Temple's bound as a function of the coupling for a particle on the 3-sphere

(a) A particle on the unit 3-sphere has H = −∇² + V with V = gP and P = 4 cos θ + cos²θ (ħ²/2m = 1), where θ is the angle from a pole. E₀ is its lowest energy. Enclose E₀ by explicit functions of a small g ≥ 0.
(b) As in (a), with P = 2 cos θ + cos²θ.

Bounds are rounded outwards (lower ones down, upper ones up). Percentage gaps come from the rounded numbers as printed.

(a) The ground state has no node, so work among functions of θ alone. Here ∇²ψ = ψ″ + 2ψ′ cot θ, with weight sin²θ. Put c = cos θ ∈ [−1, 1].

At g = 0, φ = 1 has energy 0 and the next level is 3. As
  P + 3 = c² + 4c + 3 = (c + 1)(c + 3) ≥ 0
the next level stays at or above 3 − 3g. Averaging over the normalized measure, ⟨cⁿ⁺²⟩/⟨cⁿ⟩ = (n + 1)/(n + 4) and odd moments vanish, so ⟨c²⟩ = 1/4, ⟨c⁴⟩ = 1/8, ⟨c⁶⟩ = 5/64 and ⟨c⁸⟩ = 7/128. Then
  ⟨P⟩ = ⟨c² + 4c⟩ = 1/4
  ⟨P²⟩ = ⟨c⁴ + 8c³ + 16c²⟩ = 1/8 + 4 = 33/8
so for g < 12/13, Temple's inequality puts E₀ between η = g/4 and η − (65/16)g²/(3 − 13g/4).

The state ψ = (1 + gh)φ with h = −c²/8 − 4c/3 + 1/32 has ⟨h⟩ = 0 and cancels the first order, leaving (H − η)ψ = g²Rφ with R = (P − 1/4)h = −c⁴/8 − 11c³/6 − 253c²/48 + 11c/24 − 1/128. Here
  ⟨h²⟩ = ⟨c⁴/64 + c³/3 + 2039c²/1152 − c/12 + 1/1024⟩ = 1/512 + 2039/4608 + 1/1024 = 4105/9216
  ⟨R⟩ = ⟨−c⁴/8 − 11c³/6 − 253c²/48 + 11c/24 − 1/128⟩ = −1/64 − 253/192 − 1/128 = −515/384
  ⟨hR⟩ = ⟨c⁶/64 + 19c⁵/48 + 7141c⁴/2304 + 1991c³/288 − 7141c²/9216 + 19c/768 − 1/4096⟩ = 5/4096 + 7141/18432 − 7141/36864 − 1/4096 = 7177/36864
  ⟨R²⟩ = ⟨c⁸/64 + 11c⁷/24 + 2695c⁶/576 + 5533c⁵/288 + 120283c⁴/4608 − 5533c³/1152 + 2695c²/9216 − 11c/1536 + 1/16384⟩ = 7/8192 + 13475/36864 + 120283/36864 + 2695/36864 + 1/16384 = 545947/147456
So the squared norm is N = 1 + 4105g²/9216, and the form of H − η is q = 7177g³/36864 − 515g²/384. With Δ = 3 − 13g/4, Temple's inequality reads (Δq − g⁴⟨R²⟩)/(ΔN − q) ≤ E₀ − η ≤ q/N while ΔN > q, that is
  (−515g²/128 + 60737g³/12288 − 39953g⁴/9216)/(3 − 13g/4 + 8225g²/3072 − 30271g³/18432) ≤ E₀ − η ≤ (7177g³/36864 − 515g²/384)/(1 + 4105g²/9216)
Both sides start with the second-order term −515g²/384.

At three couplings, the last bounds on E₀ and their gap as a share of the second-order term are
g | lower | upper | numerical (uncertified) | size of that term | gap
1/11 | 0.011780 | 0.011830 | 0.011813 | 0.0111 | 0.45%
1/4 | −0.0196 | −0.0160 | −0.0171 | 0.0838 | 4.3%
1/2 | −0.234 | −0.154 | −0.171 | 0.335 | 24%

(b) At g = 0, φ = 1 has energy 0 and the next level is 3. As
  P + 1 = c² + 2c + 1 = (c + 1)² ≥ 0
the next level stays at or above 3 − g. Averaging over the normalized measure, ⟨cⁿ⁺²⟩/⟨cⁿ⟩ = (n + 1)/(n + 4) and odd moments vanish, so ⟨c²⟩ = 1/4, ⟨c⁴⟩ = 1/8, ⟨c⁶⟩ = 5/64 and ⟨c⁸⟩ = 7/128. Then
  ⟨P⟩ = ⟨c² + 2c⟩ = 1/4
  ⟨P²⟩ = ⟨c⁴ + 4c³ + 4c²⟩ = 1/8 + 1 = 9/8
so for g < 12/5, Temple's inequality puts E₀ between η = g/4 and η − (17/16)g²/(3 − 5g/4).

The state ψ = (1 + gh)φ with h = −c²/8 − 2c/3 + 1/32 has ⟨h⟩ = 0 and cancels the first order, leaving (H − η)ψ = g²Rφ with R = (P − 1/4)h = −c⁴/8 − 11c³/12 − 61c²/48 + 11c/48 − 1/128. Here
  ⟨h²⟩ = ⟨c⁴/64 + c³/6 + 503c²/1152 − c/24 + 1/1024⟩ = 1/512 + 503/4608 + 1/1024 = 1033/9216
  ⟨R⟩ = ⟨−c⁴/8 − 11c³/12 − 61c²/48 + 11c/48 − 1/128⟩ = −1/64 − 61/192 − 1/128 = −131/384
  ⟨hR⟩ = ⟨c⁶/64 + 19c⁵/96 + 1765c⁴/2304 + 455c³/576 − 1765c²/9216 + 19c/1536 − 1/4096⟩ = 5/4096 + 1765/18432 − 1765/36864 − 1/4096 = 1801/36864
  ⟨R²⟩ = ⟨c⁸/64 + 11c⁷/48 + 667c⁶/576 + 1309c⁵/576 + 5515c⁴/4608 − 1309c³/2304 + 667c²/9216 − 11c/3072 + 1/16384⟩ = 7/8192 + 3335/36864 + 5515/36864 + 667/36864 + 1/16384 = 38203/147456
So the squared norm is N = 1 + 1033g²/9216, and the form of H − η is q = 1801g³/36864 − 131g²/384. With Δ = 3 − 5g/4, Temple's inequality reads (Δq − g⁴⟨R²⟩)/(ΔN − q) ≤ E₀ − η ≤ q/N while ΔN > q, that is
  (−131g²/128 + 2347g³/4096 − 1967g⁴/6144)/(3 − 5g/4 + 2081g²/3072 − 387g³/2048) ≤ E₀ − η ≤ (1801g³/36864 − 131g²/384)/(1 + 1033g²/9216)
Both sides start with the second-order term −131g²/384.

At three couplings, the last bounds on E₀ and their gap as a share of the second-order term are
g | lower | upper | numerical (uncertified) | size of that term | gap
1/4 | 0.041867 | 0.042085 | 0.042004 | 0.0213 | 1.0%
1/2 | 0.0439 | 0.0480 | 0.0467 | 0.0853 | 4.8%
1 | −0.095 | −0.012 | −0.033 | 0.341 | 24%